Stretching zero-point energy of 3-silylthiophene

Consider the 6 bonds to hydrogen of 3-silylthiophene (SMILES [SiH3]c1ccsc1), leaving out all other motion: 1 and 2 are Si–H (1.494 Å, a = 1.47 Å⁻¹); 3 is Si–H (1.492 Å, a = 1.46 Å⁻¹); 4 is C–H (1.090 Å, a = 1.9 Å⁻¹); 5 is C–H (1.089 Å, a = 1.9 Å⁻¹); 6 is C–H (1.092 Å, a = 1.91 Å⁻¹). With Δrᵢ a bond's extension and aᵢ its Morse parameter, let xᵢ = aᵢΔrᵢ ∈ ℝ, pᵢ = −i∂/∂xᵢ and yᵢ = 1 − exp(−xᵢ). Wilson's kinetic matrix and B3LYP/def2-SVP force constants, rounded and without couplings under 0.4%, give symmetric matrices g and f. In cm⁻¹, H = p·gp + y·fy, with

p·gp = 37.4(p₁² + p₂²) + 36.9p₃² + 65.5(p₄² + p₅²) + 66.1p₆² − 0.79p₁p₂ − 0.84(p₁p₃ + p₂p₃),
y·fy = 32900(y₁² + y₂²) + 33800y₃² + 40100y₄² + 40300y₅² + 38900y₆² + 830y₁y₂ + 670(y₁y₃ + y₂y₃).

Bound its lowest eigenvalue E. All claims are about this model, not about experiment.

Bounds, including any figure marked "at least", are rounded outwards (lower ones down, upper ones up); within lower bounds, ε and d·η/2 are rounded up, and the bonds' energies down. The percentages below come from the printed numbers.

Uncoupled, each bond would be a Morse oscillator with energy √(gᵢᵢfᵢᵢ) − gᵢᵢ/4, in all 2·1099.9110 + 1107.5650 + 1604.2884 + 1608.3250 + 1586.9992 = 8106.9996. Since |2gᵢⱼpᵢpⱼ| ≤ ε(gᵢᵢpᵢ² + gⱼⱼpⱼ²) for ε = |gᵢⱼ|/√(gᵢᵢgⱼⱼ), and likewise for f, paying for the cross terms leaves the shares (0.977, 0.977, 0.976, 1, 1, 1) of the gᵢᵢ and (0.976, 0.976, 0.978, 1, 1, 1) of the fᵢᵢ. So E ≥ 2·1074.05 + 1082.09 + 1604.28 + 1608.32 + 1586.99 = 8029.78, and with one quantum in bond 1 the next level is at least 10123.09.

Completing a square with any vector field F(x) gives p·gp ≥ div F − F·g⁻¹F. Take F = N(y − η) for a matrix N with diagonal d, so that div F = Σdᵢ(1 − yᵢ), and put η = f⁻¹d/2. What remains is a quadratic form, and

E ≥ tr N − d·η/2 whenever f − Nᵀg⁻¹N ⪰ 0.

For N = diag(1108, 1108, 1116.1, 1620.6, 1624.6, 1603.5) that matrix has the pivots 66.8, 5.52, 1.42, 3.14, 4.96, 1.18, and E ≥ 8180.8 − 76.55. The choice N = √(gf) makes the matrix vanish. Its trace is half the sum of the harmonic frequencies 2216.1, 2220.0, 2233.7, 3207.0, 3241.3, 3249.4, which before their rounding is at least 8183.7969. It has d = (1109.12, 1109.12, 1116.66, 1620.66, 1624.70, 1603.52) and η = (0.0165, 0.0165, 0.0162, 0.0202, 0.0202, 0.0206), whose unrounded values give d·η/2 ≤ 76.5974.

From above, take the product of exp(−bᵢ(1 − mᵢ)xᵢ + bᵢyᵢ), with b = (29.66, 29.66, 30.27, 24.74, 24.8, 24.26) and means ⟨y⟩ = m = (0.0165, 0.0165, 0.0162, 0.0202, 0.0202, 0.0206). Its energy is 4015.353 (kinetic) + 4015.560 (variances) + 76.683 (m·fm). Ritz's method multiplies it by polynomials in y. Each distance below is to the best opposite bound, 8107.201905 or 8107.201906, relative to the anharmonic correction 76.5974.

method | bound | distance | time
N diagonal | ≥ 8104.25 | 3.9% | 30 ms
N on bonds that meet (12 entries) | ≥ 8107.1995 | 0.0031% | 30 ms
N full (36 entries) | ≥ 8107.1995 | 0.0031% | 7 ms
degree 0 (1 function) | ≤ 8107.60 | 0.52% | 40 ms
degree 2 (28 functions) | ≤ 8107.2065 | 0.0060% | 40 ms
degree 4 (210 functions) | ≤ 8107.201910 | 6.5×10⁻⁶% | 60 ms
degree 6 (924 functions) | ≤ 8107.201906 | 1.3×10⁻⁶% | 70 ms

Temple's inequality, with the variance 0.0001270 at degree 6 and the next level's bound 10123.09, gives E ≥ 8107.201905. That beats the full N. So 8107.201905 ≤ E ≤ 8107.201906 for 3-silylthiophene, and the uncoupled value is too low by at least 0.20.

Forcing some entries of N to zero, and maximizing its trace again, shows what the 5 kinds of pair with the largest |NᵢⱼNⱼᵢ| are worth; the loss is the fall in the lower bound. Couplings are relative to the geometric mean of the diagonal, and the correlation of the y's is the Ritz state's.

pairs | bonds | in g | in f | correlation | loss
(1,2) | Si–H, Si–H | −0.011 | 0.013 | −0.011 | 2.0
(1,3) (2,3) | Si–H, Si–H | −0.011 | 0.010 | −0.011 | 2.1
(1,4) (2,4) | Si–H, C–H | 0 | 0 | 0.000 | <0.3
(1,5) (2,5) | Si–H, C–H | 0 | 0 | 0.000 | <0.3
(1,6) (2,6) | Si–H, C–H | 0 | 0 | 0.000 | <0.3

For other masses, recalculate the full N, and the Ritz value at degree 6 with b and m adapted to the new g. A deuteron on bond 1 makes g₁₁ = 19.34 and 7799.9603 ≤ E ≤ 7799.9627. A deuteron on bond 3 makes g₃₃ = 19.09 and 7797.9730 ≤ E ≤ 7797.9754. A deuteron on bond 4 makes g₄₄ = 35.33 and 7684.3446 ≤ E ≤ 7684.3469. A deuteron on bond 5 makes g₅₅ = 35.33 and 7683.2726 ≤ E ≤ 7683.2750. A deuteron on bond 6 makes g₆₆ = 35.61 and 7688.2554 ≤ E ≤ 7688.2577. In this model deuterium therefore prefers bond 5 (C–H), by at least 1.0 cm⁻¹.

Gaps and ratios use the printed bounds unless stated. Intermediate decimals and uncertified values are each rounded from full precision. The final lower bound is from Temple's inequality.